A one-dimensional cluster A₂B₂ with contact forces

The real line holds two bosons A of mass 3 and two bosons B of mass 2. H = Σpᵢ²/2mᵢ + Σgᵢⱼδ(xᵢ − xⱼ) over six pairs (ħ = 1), where g(AA) = −1, g(AB) = −2 and g(BB) = −2. Is A₂B₂ stable, and where is the bottom E of its spectrum?

Decimal bounds, including those on the margin of stability, are rounded outwards (lower ones down, upper ones up). Percentages come from the printed bounds.

A pair of reduced mass μ has the cusp exp(−κ|x|), with κ = −μg: κ(AA) = 1 × 3/2 = 3/2, κ(AB) = 2 × 6/5 = 12/5 and κ(BB) = 2 × 1 = 2. So A₂ is bound at −½ × 3/2 × 1 = −3/4, AB is bound at −½ × 12/5 × 2 = −12/5 and B₂ is bound at −½ × 2 × 2 = −2.

Hall–Post: the internal kinetic energy is the sum of the pairs' relative ones with weights (mᵢ + mⱼ)/10, and each weight divides that pair's energy. That gives E ≥ −(3/4)/(3/5) − 4 × (12/5)/(1/2) − 2/(2/5) = −509/20 = −25.4500.

Barta: E is at least the least Hψ/ψ of any positive ψ. The product ψ of the six cusps cancels every δ, and decays in each gap at the rate a = Σκ of the pairs spanning it. With vᵢ = −∂ᵢ ln ψ/mᵢ, the four orderings up to reflection have
ordering | a | v | Hψ/ψ = −Σ½mv² | probability, rounded to sum to 1
AABB | 63/10, 48/5, 34/5 | −21/10, −11/10, 7/5, 17/5 | −1323/200 − 363/200 − 49/25 − 289/25 = −439/20 | 0.3015
ABAB | 63/10, 83/10, 34/5 | −21/10, −1, 1/2, 17/5 | −1323/200 − 1 − 3/8 − 289/25 = −391/20 | 0.3487
ABBA | 63/10, 83/10, 63/10 | −21/10, −1, 1, 21/10 | −1323/200 − 1 − 1 − 1323/200 = −1523/100 | 0.1882
BAAB | 34/5, 83/10, 34/5 | −17/5, −1/2, 1/2, 17/5 | −289/25 − 3/8 − 3/8 − 289/25 = −2387/100 | 0.1616
The least value, in BAAB, proves E ≥ −2387/100 = −23.8700. The probabilities go as 1/Πa, halved for ABBA and BAAB with no separate mirror image, and averaging with their unrounded values gives E ≤ −20.1584.

The v need not be a gradient. Squaring ∂ᵢ + mᵢvᵢ proves E ≥ −max Σ½mv² whenever the separation speeds of two neighbours, before and after their exchange, add up to at least −2g: 2 for AA, 4 for AB and 4 for BB. The optimum rounds to this, with v reversed and negated in mirror images.
ordering | v | Σ½mv²
AABB | −2.03, −1.03, 1.3, 3.3 | 20.3527
ABAB | −2.3, −0.93, 0.74, 3.27 | 20.3142
ABBA | −2.47, −1, 1, 2.47 | 20.3027
BAAB | −3.13, −0.5, 0.5, 3.13 | 20.3438
In ABAB, for instance, AB has 1.37 + 2.63 = 4 with BAAB, BA has 1.67 + 2.33 = 4 with AABB and AB has 2.53 + 1.47 = 4 with ABBA. Hence E ≥ −20.3527.

For an upper bound, let the rate in a gap depend freely on the two groups that it separates: a = 6.7 for A–AB₂, 6.6 for B–A₂B, 9.4 for A₂–B₂ and 8.5 for AB–AB.
ordering | probability | v | Σ½mv² | contacts Σga
AABB | 0.3113 | −67/30, −0.9, 1.4, 3.3 | 21.55 | −6.7 − 18.8 − 13.2 = −38.7
ABAB | 0.3443 | −67/30, −0.9, 19/30, 3.3 | 19.78 | −13.4 − 17 − 13.2 = −43.6
ABBA | 0.1696 | −67/30, −0.9, 0.9, 67/30 | 16.58 | −13.4 − 17 − 13.4 = −43.8
BAAB | 0.1748 | −3.3, −19/30, 19/30, 3.3 | 22.98 | −13.2 − 8.5 − 13.2 = −34.9
The unrounded entries give E ≤ −20.2389, and sums of 3, 8 and 24 such functions, with identical particles told apart and then symmetrized, give −20.2503, −20.2710 and −20.2749 (1.1 s).

Against E ≤ −20.2749, relative gaps are 26% for Hall–Post, 18% for Barta and 0.27% for the unrounded v, whose bound is −20.3305 (10 ms). Uncertified, the optimum's multipliers (and the trial state) give probability 0.339 (0.344) to ABAB, 0.324 (0.317) to AABB and 0.187 (0.178) to BAAB, the trial state's three likeliest orderings, while ⟨δ⟩ is 3.43 (3.51) for AA, 3.77 (3.75) for AB and 3.54 (3.51) for BB.

The same bound on the fragments gives thresholds of at least −9.0652 for A + AB₂, at least −7.2546 for B + A₂B, −24/5 for AB + AB and −11/4 for A₂ + B₂. So A₂B₂ is stable, by at least 11.2097, or about 55% of |E|.